A sum of squares for free fermions on a graph of eight sites and ten bonds

The c are fermion operators, and n = c†c. There are N particles. Enclose the lowest eigenvalue E₀ of
  (a) H = −(c†₁c₂ + 3c†₂c₃ + 3c†₂c₄ + 3c†₂c₅ + 3c†₃c₄ + 3c†₃c₅ + c†₃c₆ + 3c†₄c₅ + c†₄c₇ + c†₅c₈ + h.c.); N = 4
  (b) H = −n₂ − n₃ − n₄ − n₅ − (2c†₁c₂ + 2c†₂c₃ + 2c†₂c₄ + 2c†₂c₅ + 2c†₃c₄ + 2c†₃c₅ + 2c†₃c₆ + 2c†₄c₅ + 2c†₄c₇ + 2c†₅c₈ + h.c.); N = 5

Bounds are rounded outwards (lower ones down, upper ones up). Unless stated otherwise, percentages come from the rounded numbers as printed.

(a) The aim is to write the energy as a constant plus squares A†A, whose means cannot be negative. H is unchanged by complex conjugation and the site permutations (1 6 7 8)(2 3 4 5) and (1 6)(2 3). Average the ground state over the group that these generate, and write ≃ between operators that then have equal means. Then H ≃ −8c†₁c₂ − 36c†₂c₃. Take
  A₁ = 10c₄ − 9c₅ − 4c₇ + 2c₈
    A₁†A₁ = 100n₄ + 81n₅ + 16n₇ + 4n₈ − (90c†₄c₅ + 40c†₄c₇ − 20c†₄c₈ − 36c†₅c₇ + 18c†₅c₈ + 8c†₇c₈ + h.c.) ≃ 20n₁ + 181n₂ − 116c†₁c₂ + 112c†₁c₃ − 16c†₁c₆ − 180c†₂c₃
  A₂ = 5c†₂ + 4c†₃ + 5c†₄ + 5c†₅ − c†₆ + 3c†₇
    A₂†A₂ = 101 − 25n₂ − 16n₃ − 25n₄ − 25n₅ − n₆ − 9n₇ − (20c†₂c₃ + 25c†₂c₄ + 25c†₂c₅ − 5c†₂c₆ + 15c†₂c₇ + 20c†₃c₄ + 20c†₃c₅ − 4c†₃c₆ + 12c†₃c₇ + 25c†₄c₅ − 5c†₄c₆ + 15c†₄c₇ − 5c†₅c₆ + 15c†₅c₇ − 3c†₆c₇ + h.c.) ≃ 101 − 10n₁ − 91n₂ − 22c†₁c₂ − 54c†₁c₃ + 6c†₁c₆ − 270c†₂c₃
Let W = A₁†A₁ + 2A₂†A₂, and compare it with the energy term by term:
operator | coefficient in W | in 20H
c†₁c₂ | −116 + 2·(−22) = −160 | −160
c†₂c₃ | −180 + 2·(−270) = −720 | −720
n₂ | 181 + 2·(−91) = −1 | 0
c†₁c₃ | 112 + 2·(−54) = 4 | 0
n₁ | 20 + 2·(−10) = 0 | 0
c†₁c₆ | −16 + 2·6 = −4 | 0
1 | 2·101 = 202 | 0
So 20H ≃ W − 202 + n₂ − 4c†₁c₃ + 4c†₁c₆. As ⟨W⟩ ≥ 0 and products of n's have means in [0, 1] and the other terms in [−½, ½], E₀ ≥ (−202 − 2 − 2)/20 = −103/10 = −10.3.

For an upper bound, fill the orthogonal orbitals (3, 1, 0, −1, 0, 0, −3, 0), (0, 0, −1, 0, 1, −3, 0, 3), (3, 1, −1, 1, −1, −3, 3, −3) and (0, 1, 1, 1, 1, 0, 0, 0). Then γᵢⱼ = ⟨c†ᵢcⱼ⟩ is the sum of vᵢvⱼ/|v|² over the orbitals v, so γ₁₁ = γ₆₆ = γ₇₇ = γ₈₈ = 27/40, γ₂₂ = γ₃₃ = γ₄₄ = γ₅₅ = 13/40, γ₁₂ = γ₂₃ = γ₂₄ = γ₂₅ = γ₃₄ = γ₃₅ = γ₃₆ = γ₄₅ = γ₄₇ = γ₅₈ = 9/40. This gives −44·(9/40) = −99/10 from the hopping. So ⟨H⟩ = −99/10 = −9.9.

Hence −10.3 ≤ E₀ ≤ −9.9, a gap of 4.0% of the energy that the trial state gains by hopping (9.9). Numerically (uncertified) E₀ ≈ −10.0181, so the lower bound has 70% of the slack. Of the unrounded lower bound's slack in the ground state, in shares rounded to add up, the squares in turn hold 15%, 22%, and the leftover terms 63%.

(b) Average as before. Then H ≃ −4n₂ − 16c†₁c₂ − 24c†₂c₃. Take
  A₁ = 7c†₄ + 9c†₇
    A₁†A₁ = 130 − 49n₄ − 81n₇ − (63c†₄c₇ + h.c.) ≃ 130 − 81n₁ − 49n₂ − 126c†₁c₂
  A₂ = c†₂ + c†₃ + c†₄ + c†₅
    A₂†A₂ = 4 − n₂ − n₃ − n₄ − n₅ − (c†₂c₃ + c†₂c₄ + c†₂c₅ + c†₃c₄ + c†₃c₅ + c†₄c₅ + h.c.) ≃ 4 − 4n₂ − 12c†₂c₃
  (Σn − 5) ≃ −5 + 4n₁ + 4n₂, whose mean is 0
Let W = 3A₁†A₁ + 48A₂†A₂ + 61(Σn − 5):
operator | in W | in 24H
c†₁c₂ | 3·(−126) = −378 | −384
c†₂c₃ | 48·(−12) = −576 | −576
n₂ | 3·(−49) + 48·(−4) + 61·4 = −95 | −96
n₁ | 3·(−81) + 61·4 = 1 | 0
1 | 3·130 + 48·4 + 61·(−5) = 277 | 0
So 24H ≃ W − 277 − n₁ − n₂ − 6c†₁c₂. Thus E₀ ≥ (−277 − 1 − 1 − 3)/24 = −47/4 = −11.75.

For an upper bound, take the product (unnormalized; a ket lists its sites' occupations, and its own creation operators stand in the order of those sites):
  3|111100⟩ + 4|111001⟩ − 4|110110⟩ + 5|110011⟩ − 4|101110⟩ − 4|101101⟩ + 5|101011⟩ + 5|100111⟩ − 3|011110⟩ − 3|011101⟩ + 4|011011⟩ + 4|010111⟩ on sites 1, 2, 3, 5, 6 and 8, with ⟨c†₁c₂⟩ = ⟨c†₃c₆⟩ = ⟨c†₅c₈⟩ = 32/99, ⟨c†₂c₃⟩ = ⟨c†₂c₅⟩ = ⟨c†₃c₅⟩ = 41/198, ⟨n₂⟩ = ⟨n₃⟩ = ⟨n₅⟩ = 58/99
  4|10⟩ + 3|01⟩ on sites 4 and 7, with ⟨c†₄c₇⟩ = 12/25, ⟨n₄⟩ = 16/25
The blocks are created one after another. Between two of them, hopping has mean 0, and densities are independent. This gives −12·(32/99) − 12·(41/198) − 4·(12/25) = −2278/275 from the hopping and −3·(58/99) − 16/25 = −1978/825 from the site terms. So ⟨H⟩ = −8812/825 ≤ −10.6812.

Hence −11.75 ≤ E₀ ≤ −10.6812, a gap of 13% of the energy that the trial state gains by hopping (8.284). Numerically E₀ ≈ −11.6847, so the upper bound has 94% of the slack. The squares hold under 1%, 0%, and the leftover terms over 99%.